Relaxation rate of a facilitated spin chain with additive rates

In equilibrium the sites of an infinite chain independently hold 0 or 1, with probabilities 1/5 and 4/5. Site i is redrawn at a rate equal to the number of the sets {i − 1, i + 1} and {i + 1, i + 2} that hold only 1's. Bound the generator's gap Δ.

All bounds are rounded outwards (lower ones down, upper ones up). The percentage width comes from the printed bounds, as does the percentage after “at least”, which is rounded down.

Minus the generator is H = Σhᵢ, where hᵢ = g(1 − average over site i), and the rate g depends on the context, which is written with a dot for that site. A site with 11 on its right is always mobile, so that string can spread to free any site, and only constants are invariant.

On 2 free sites (in parentheses) between fixed ones, the nonzero blocks of H are
0(00,01,10,11)11: [[4,−4,0,0], [−1,5,0,−4], [0,0,8,−8], [0,−1,−2,3]]/5, characteristic polynomial x(25x³ − 100x² + 119x − 40), eigenvalues 0, 0.571, 1.34, 2.09
0(01,10,11)10: [[4,0,−4], [0,4,−4], [−1,−1,2]]/5, eigenvalues 0, 4/5, 6/5
1(00,01,10,11)11: [[4,−4,0,0], [−1,9,0,−8], [0,0,8,−8], [0,−2,−2,4]]/5, characteristic polynomial x(25x³ − 125x² + 188x − 80), eigenvalues 0, 0.722, 1.76, 2.52
1(01,11)00 (and 1 more with this spectrum): [[4,−4], [−1,1]]/5, eigenvalues 0, 1
1(01,10,11)10: [[8,0,−8], [0,4,−4], [−2,−1,3]]/5, characteristic polynomial x(25x² − 75x + 48), eigenvalues 0, (15 − √33)/10, (15 + √33)/10

On 3 free sites, the slowest blocks of H are
0(000,001,010,011,100,101,110,111)11: [[4,−4,0,0,0,0,0,0], [−1,5,0,−4,0,0,0,0], [0,0,8,−8,0,0,0,0], [0,−1,−2,7,0,0,0,−4], [0,0,0,0,4,−4,0,0], [0,0,0,0,−1,9,0,−8], [0,0,0,0,0,0,8,−8], [0,0,0,−1,0,−2,−2,5]]/5, characteristic polynomial x(5x² − 15x + 8)(625x⁵ − 4375x⁴ + 11275x³ − 13245x² + 6968x − 1280), eigenvalues 0, 0.395, (15 − √65)/10, 0.813, 1.35, …
0(001,010,011,101,110,111)10: [[4,0,−4,0,0,0], [0,4,−4,0,0,0], [−1,−1,6,0,0,−4], [0,0,0,8,0,−8], [0,0,0,0,4,−4], [0,0,−1,−2,−1,4]]/5, characteristic polynomial x(5x − 4)(5x − 8)(25x³ − 90x² + 88x − 24), eigenvalues 0, 0.466, 4/5, 0.937, 8/5, …
1(000,001,010,011,100,101,110,111)11: [[4,−4,0,0,0,0,0,0], [−1,5,0,−4,0,0,0,0], [0,0,12,−8,0,0,−4,0], [0,−1,−2,11,0,0,0,−8], [0,0,0,0,4,−4,0,0], [0,0,0,0,−1,9,0,−8], [0,0,−1,0,0,0,9,−8], [0,0,0,−2,0,−2,−2,6]]/5, eigenvalues 0, 0.466, 0.710, 1.22, 1.67, …

A short certificate, checked exactly, is M = 0.1{h₁,h₂} + 0.35{h₂,h₃} + 0.55{h₃,h₄} + 0.55{h₁,h₃} + 0.45{h₂,h₄} + {h₁,h₄} + ΣᵢΣ_P aᵢ(P) g(P) Pᵢ ≥ 0, where h = Σg(P) P, with one projector P for each context:
context | g | a₁, a₂, a₃, a₄ | g − Σa
0·11 | 1 | 0.15, 0.23, 0.3, 0.27 | 0.05
1·10 | 1 | 0.35, 0.01, 0.41, 0.18 | 0.05
1·11 | 2 | 0.1, 0.4, 1.08, 0.37 | 0.05
The anticommutators have total weight 1 at each distance up to 3, as in H², and farther terms commute and have products ≥ 0. So the translates of M add up to at most H² − 0.05H, and Δ ≥ 0.05.

Upper bounds. A test function Σₓe^(ikx)uₓ gives Δ ≤ f/S, its Dirichlet form over its variance, per site. Below, [w] is 1 where the string w occurs and 0 elsewhere. For u = [000000] at k = 0, f sums probability × rate × |change|² over one direction of each move that contributes: 00000(1→0)11 64/390625 × 1/5 × 1. S is the Fourier sum of the covariances at all distances, and both come from unrounded values. The best few distinct bounds from each length of string, with k the best multiple of π/2 or π/3 for each u:
u | mean | covariance at distance 0, 1, … | k | S | f | Δ ≤
[0] | 1/5 | 4/25 | 0 | 4/25 | 128/625 | 32/25
[00] | 1/25 | 24/625, 4/625 | 0 | 32/625 | 64/3125 | 2/5
[11] | 16/25 | 144/625, 64/625 | π | 16/625 | 64/3125 | 4/5
[000] | 1/125 | 124/15625, 24/15625, 4/15625 | 0 | 36/3125 | 64/15625 | 16/45
[100] | 4/125 | 484/15625, −16/15625, −16/15625 | π/2 | 516/15625 | 256/15625 | 64/129
[0000] | 1/625 | 0.00160, 0.000317, 24/390625, 4/390625 | 0 | 928/390625 | 64/78125 | 10/29
[00000] | 1/3125 | 0.000320, 0.0000639, 0.0000127, 2.46×10⁻⁶, … | 0 | 0.000479 | 64/390625 | 0.343
[000000] | 1/15625 | 0.0000640, 0.0000128, 2.56×10⁻⁶, 5.08×10⁻⁷, … | 0 | 23424/244140625 | 64/1953125 | 125/366
Optimizing u on 2, 3, 7, 9 sites (2, 4, 64, 256 parameters, 0.4 s) gives Δ ≤ 0.397, 0.312, 0.210, 0.195 at k = 0.

Lower bounds. Let εₘ be the least nonzero level of m consecutive terms with the worst fixed boundary. Terms more than 2 apart commute, so their products are ≥ 0, and ‖h‖ ≤ 2. Squaring the block and adding its translates, as Knabe did, then gives Δ ≥ (mεₘ − 2² × 2)/(m − 2), which no length below makes positive. More flexibly, a semidefinite program makes Σᵢⱼhᵢhⱼ/(m − |i − j|) − γΣhᵢ/m + Y⊗1 − 1⊗Y ≥ 0 on the block, where Y acts on the excited states of m − 1 terms, within each class of strings that they connect. Over all translates Y cancels and only distant products are missing, so H² ≥ γH and Δ ≥ γ.
m | largest matrix | εₘ ≥ | that boundary | unknowns in Y | γ | seconds
3 | 8 | 0.3947 | 0…11 | 20 | 0.00236 | 0.05
4 | 16 | 0.3102 | 0…11 | 100 | 0.134 | 0.09
5 | 32 | 0.2652 | 0…11 | 447 | 0.152 | 0.2
6 | 64 | 0.2386 | 0…11 | 1891 | 0.156 | 2
7 | 128 | 0.2214 | 0…11 | 7783 | 0.158 | 83
8 | 256 | 0.2094 | 0…11 | – | not run | 0.1

What mattered at m = 6. Each version of that inequality is limited by a worst block state (uncertified), whose products at distance 0, 1, … add up to about the best γ, in units of its energy. With Y = 0 it has 13, 23, 27, 21, 10, 6% of its energy on successive terms, whereas Y forces equal shares.
version | % of its energy in the leading contexts | products by distance | γ
Y = 0 | 0·11: 86, 1·11: 13, 1·10: 1 | 1.126, −0.623, −0.554, 0.041, 0.003, 0.0002 | none
no products beyond distance 2 | 0·11: 83, 1·11: 15, 1·10: 2 | 1.1525, −0.6489, −0.4218 | 0.0817
full | 0·11: 89, 1·11: 10, 1·10: 1 | 1.097, −0.623, −0.352, 0.030, 0.004, 0.001 | 0.156

So 0.158 ≤ Δ ≤ 0.195, a width of 19% of the upper bound. The level ε₈ exceeds Δ by at least 7.3%.